Density-matrix conditions for a seven-site cluster with 14 bonds in the Hubbard model

The seven sites have one orbital each, and the 14 bonds are 1–2–…–7, 1–3, 1–4, 1–5, 2–4, 2–5, 3–5, 4–6 and 5–7. The Hamiltonian is H = −t Σ hᵢⱼ + U Σ nᵢ↑nᵢ↓, where hᵢⱼ = Σσ (c†ᵢσ cⱼσ + h.c.) hops along a bond. Here t = 1 and U = 4, so energies are in units of t.

We bound E₀, the lowest energy of this finite lattice model with seven electrons and any spin, by minimizing ⟨H⟩ under conditions that every two-electron density matrix obeys. The dual solutions are verified in interval arithmetic.

Bounds are rounded outwards (lower ones down, upper ones up, after a tiny safety margin that can shift even round values). Gaps, gains and their percentages come from the printed numbers.

The one-electron levels are −4.319, −1.344, 0.387, 1 (twice), 1.520 and 1.755, so seven free electrons leave an open shell, with one in the two orbitals at 1. The best determinant found gives E₀ ≤ −3.893 and a Lanczos vector of spin 1/2 over 1225 determinants gives E₀ ≤ −4.582, a correlation energy of 0.689.

Averaged over spin rotations and the six permutations of the sites that preserve H, the one- and two-electron density matrices have 244 distinct entries, which fix ⟨H⟩ and are tied by ⟨Σnᵢ⟩ = 7 and ⟨c†c(Σnᵢ − 7)⟩ = 0. Condition D asks for ⟨A†A⟩ ≥ 0 for every combination A of products cc, which gives blocks of 28 singlet and 21 triplet pairs. Alone, it lets all 21 electron pairs take the ground state of two electrons with the one-body terms divided by 6. That energy is at least −1.2292 for a singlet and −0.9439 for a triplet, so E₀ ≥ 21×(−1.2292) = −25.8132. This puts 6.39 electrons in one orbital.

Q does the same for c†c†, and G for c†c less a constant, with 49 charge and 49 spin operators. T1 and T2 ask for ⟨A†A + AA†⟩ ≥ 0 with A made of ccc or of c†cc, in which three-electron terms cancel; T2 has 343 spin-½ and 147 spin-3/2 operators. Symmetry splits the blocks further.

conditions | largest block | seconds | E₀ ≥ | gap/correlation energy
DQ | 22 | 0.08 | −6.127 | 224%
DG | 37 | 0.1 | −5.367 | 114%
DQG | 37 | 0.2 | −5.245 | 96%
DQG + T1 | 76 | 0.4 | −5.044 | 67%
DQG + T2 terms within a bond | 69 | 0.2 | −5.232 | 94%
DQG + T2 terms on any two sites | 99 | 0.4 | −5.130 | 80%
DQG + T1 + T2 | 234 | 3.2 | −4.875 | 43%
DQG at Sᶻ = ½, without the spin average | 73 | 0.9 | −5.138 | 81%

The optima found violate the missing conditions by these lowest eigenvalues, for A with a unit vector of coefficients over distinct products of spin orbitals.

optimum | Q (singlet, triplet) | G (charge, spin) | T1 (spin ½, 3/2) | T2 (spin ½, 3/2)
D | −2.3, −2.3 | −2.2, −16 | −2.4, −2.4 | −16, −16
DQ | imposed | −0.29, −0.32 | −0.12, −0.088 | −0.42, −0.38
DG | −0.059, −0.0044 | imposed | −0.096, −0.025 | −0.11, −0.049
DQG | imposed | imposed | −0.070, −0.030 | −0.10, −0.059
DQG + T1 | imposed | imposed | imposed | −0.030, −0.035

A most violated T2 operator at the DQG optimum has 1%, 53% and 46% of its weight on one, two and three sites. Of the 0.370 that T1 and T2 gain together, T1 alone brings 54% and T2 within bonds 4%. Taking one block out of DQG lowers its unrounded bound by 0.262 for G's spin block, 0.198 for D's singlets, 0.118 for Q's singlets, 0.031 for G's charge block and 0.002 for Q's triplets, and by under 0.001 for D's triplets. Some of the uncertified optimal moments compare with the symmetry-averaged trial state's as follows.

moment | DQ | DQG | all five | trial state
⟨n₁⟩ | 0.980 | 1.018 | 1.002 | 0.943
⟨n₄⟩ | 1.040 | 1.002 | 1.015 | 1.060
⟨n₅⟩ | 0.952 | 0.912 | 0.936 | 0.971
⟨n₆⟩ | 1.044 | 1.020 | 1.028 | 1.074
⟨n₇⟩ | 1.024 | 1.011 | 1.015 | 1.065
⟨n₁↑n₁↓⟩ | 0.044 | 0.079 | 0.084 | 0.073
⟨n₄↑n₄↓⟩ | 0.089 | 0.087 | 0.109 | 0.143
⟨n₅↑n₅↓⟩ | 0.058 | 0.075 | 0.095 | 0.114
⟨n₆↑n₆↓⟩ | 0.093 | 0.105 | 0.127 | 0.148
⟨n₇↑n₇↓⟩ | 0.075 | 0.099 | 0.107 | 0.130
⟨h₁₂⟩ | 0.558 | 0.421 | 0.461 | 0.604
⟨h₁₄⟩ | 0.390 | 0.452 | 0.445 | 0.396
⟨h₁₅⟩ | 0.473 | 0.509 | 0.499 | 0.402
⟨h₄₅⟩ | 0.087 | 0.252 | 0.185 | 0.074
⟨h₄₆⟩ | 1.170 | 0.860 | 0.942 | 1.177
⟨S₁·S₂⟩ | −0.208 | −0.018 | −0.079 | −0.157
⟨S₁·S₄⟩ | −0.120 | −0.083 | −0.091 | −0.049
⟨S₁·S₅⟩ | −0.117 | −0.078 | −0.096 | −0.013
⟨S₄·S₅⟩ | 0.019 | 0.044 | 0.036 | 0.051
natural occupation 3 | 1.503 | 1.210 | 1.272 | 1.558
natural occupation 4 | 0.701 | 0.808 | 0.772 | 0.641
natural occupation 5 | 0.701 | 0.808 | 0.772 | 0.641

As U varies, the first three rungs give these lower bounds.

U | best determinant | trial spin | E₀ ≤ | DQ | DG | DQG | last gap/correlation energy
−4 | −17.983 | 1/2 | −18.387 | −84.001 | −19.854 | −19.717 | 329%
1 | −7.829 | 1/2 | −7.928 | −8.191 | −7.993 | −7.978 | 51%
2 | −6.205 | 1/2 | −6.564 | −7.278 | −6.859 | −6.782 | 61%
4 | −3.893 | 1/2 | −4.582 | −6.127 | −5.367 | −5.245 | 96%
8 | −2.168 | 1/2 | −2.736 | −4.813 | −3.689 | −3.557 | 145%
16 | −1.115 | 1/2 | −1.493 | −3.452 | −2.201 | −2.102 | 161%